Freezing one spin at a time: a lower bound for a C₁₄H₁₄ dianion with one hexagon in the Hubbard model

The neutral parent is C₁₄H₁₄, with the SMILES [CH2]c1ccc(C=C(C=C)C=C)c([CH2])c1. Its 14 carbons, numbered in that order, have one π orbital each, and the 14 bonds are 1–2–…–9, 10–11, 12–13, 2–14, 5–12, 7–10 and 12–14. The Hamiltonian is H = −t Σ hᵢⱼ + U Σ nᵢ↑nᵢ↓, where hᵢⱼ = Σσ (c†ᵢσ cⱼσ + h.c.) hops along a bond. Here t = 1 and U = 2, so energies are in units of t.

We bound E₀, the lowest energy of this finite lattice model with 16 π electrons, from below using only 14×14 matrices.

Bounds are rounded outwards (lower ones down, upper ones up), unless marked “about”. Gaps and percentages come from the printed numbers.

The Hückel levels are ±2.297, ±1.942, ±1.477, ±1.196, ±1, ±0.581 and 0 (twice), so 16 free electrons close a shell below a gap of 0.581. Minimizing the one-body part and the interaction separately gives about −12.99. From above, the best determinant found, which breaks spin symmetry with |n↑ − n↓| up to 0.42, gives −7.732 and a matrix-product state of bond dimension 200 gives E₀ ≤ −8.685, a correlation energy of 0.953.

Every multiplet has a state with eight electrons of each spin. Write H = H↑ + H↓, where H↑ has the up spins' one-body terms and half of the interaction. The down electrons don't move in H↑ (a Falicov–Kimball model), so its minimum is found by freezing them on eight atoms, raising those by 1, and filling the lowest eight levels. H↓ has the same minimum. There are 3,003 patterns, in 1,839 symmetry classes, and all were bounded in interval arithmetic in 0.2 s. These are the lowest eight and the highest two. A bond is cut if just one of its ends holds a frozen electron.

frozen on | equivalent patterns | bonds cut | moving electrons there | energy ≥
{2, 4, 5, 6, 7, 8, 10, 12} | 1 | 8 | 3.22 | −4.8473
{2, 3, 4, 5, 6, 8, 10, 12} | 1 | 9 | 3.26 | −4.8285
{2, 3, 4, 6, 7, 8, 10, 12} | 1 | 9 | 3.26 | −4.8216
{2, 4, 6, 7, 8, 9, 10, 12} | 2 | 10 | 3.31 | −4.8050
{2, 4, 5, 6, 8, 9, 10, 12} | 2 | 10 | 3.30 | −4.8043
{2, 4, 5, 6, 8, 10, 12, 14} | 1 | 9 | 3.27 | −4.7850
{2, 3, 4, 6, 8, 9, 10, 12} | 2 | 11 | 3.34 | −4.7813
{2, 4, 6, 7, 8, 10, 12, 14} | 1 | 9 | 3.28 | −4.7779
{1, 8, 9, 10, 11, 12, 13, 14} | 1 | 5 | not unique | −3.9530
{1, 2, 5, 6, 7, 12, 13, 14} | 1 | 4 | not unique | −3.9191

With {2, 4, 5, 6, 7, 8, 10, 12} frozen, the filled levels are −1.673, −1.165, −0.929, −0.653, −0.618, −0.160, 0 and 0.351, and the next is 1.287. Before rounding, the filled levels add up to the table's first energy, so E₀ ≥ 2×(−4.8473) = −9.6946. That closes 77% of the distance from −12.99 to the upper bound and leaves 106% of the correlation energy.

Nothing yet makes the frozen and the moving electrons share one density, as the two spins do at Sᶻ = 0 in any multiplet. Adding Σ wᵢ(nᵢ↑ − nᵢ↓) to H↑ and subtracting it from H↓ leaves H unchanged, and keeps the halves mirror images. A moving electron now pays wᵢ and a frozen one −wᵢ. The table gives mean densities per spin and atom for the pattern above, each rounded on its own, and tuned values of w, with w₁ = 0.

equivalent atoms | frozen | moving | trial state | w
1 | 0 | 0.86 | 0.65 | 0
2 | 1 | 0.36 | 0.55 | −0.2
3 | 0 | 0.74 | 0.55 | −0.13
4 | 1 | 0.35 | 0.53 | −0.16
5 | 1 | 0.54 | 0.57 | −0.16
6 | 1 | 0.37 | 0.55 | −0.15
7 | 1 | 0.55 | 0.58 | −0.15
8, 10 | 1 | 0.34 | 0.53 | −0.18
9, 11 | 0 | 0.78 | 0.56 | −0.11
12 | 1 | 0.37 | 0.55 | −0.2
13 | 0 | 0.85 | 0.65 | −0.01
14 | 0 | 0.77 | 0.65 | −0.07

lowest patterns now | bonds cut | filled levels' sum ≥ | Σw over the pattern | energy ≥
{1, 3, 5, 7, 8, 10, 12, 14} | 10 | −5.5306 | −1.07 | −4.4606
{1, 3, 4, 5, 7, 8, 10, 14} | 9 | −5.4892 | −1.03 | −4.4592
{1, 3, 4, 5, 8, 10, 12, 14} | 9 | −5.5392 | −1.08 | −4.4592
{1, 3, 4, 5, 6, 8, 10, 13} | 9 | −5.4289 | −0.97 | −4.4589
{2, 3, 5, 7, 8, 10, 13, 14} | 10 | −5.5364 | −1.08 | −4.4564
{1, 3, 5, 6, 8, 10, 12, 13} | 10 | −5.4659 | −1.01 | −4.4559

So E₀ ≥ 2×(−4.4606) = −8.9212, and the gap shrinks by 77%, to 25% of the correlation energy. For other U and electron numbers N the same steps give:

U | N | a lowest pattern at w = 0 | bonds cut | E₀ ≥ | with tuned w | E₀ ≤ (determinant)
−4 | 16 | {1, 3, 5, 7, 9, 11, 13, 14} | 14 | −41.208 | −40.663 | −38.472
0.5 | 16 | {2, 4, 5, 6, 7, 8, 10, 12} | 8 | −14.985 | −14.756 | −14.660
4 | 16 | {2, 4, 5, 6, 7, 8, 10, 12} | 8 | −3.808 | −2.744 | −0.090
8 | 16 | {2, 4, 5, 6, 7, 8, 10, 12} | 8 | 6.087 | 7.264 | 10.505
16 | 16 | {2, 4, 5, 6, 7, 8, 10, 12} | 8 | 23.483 | 24.344 | 27.564
2 | 14 | {1, 3, 5, 7, 9, 11, 12} | 12 | −11.909 | −11.909 | −10.587
2 | 18 | {2, 3, 4, 5, 7, 8, 10, 12, 14} | 6 | −6.033 | −5.094 | −4.098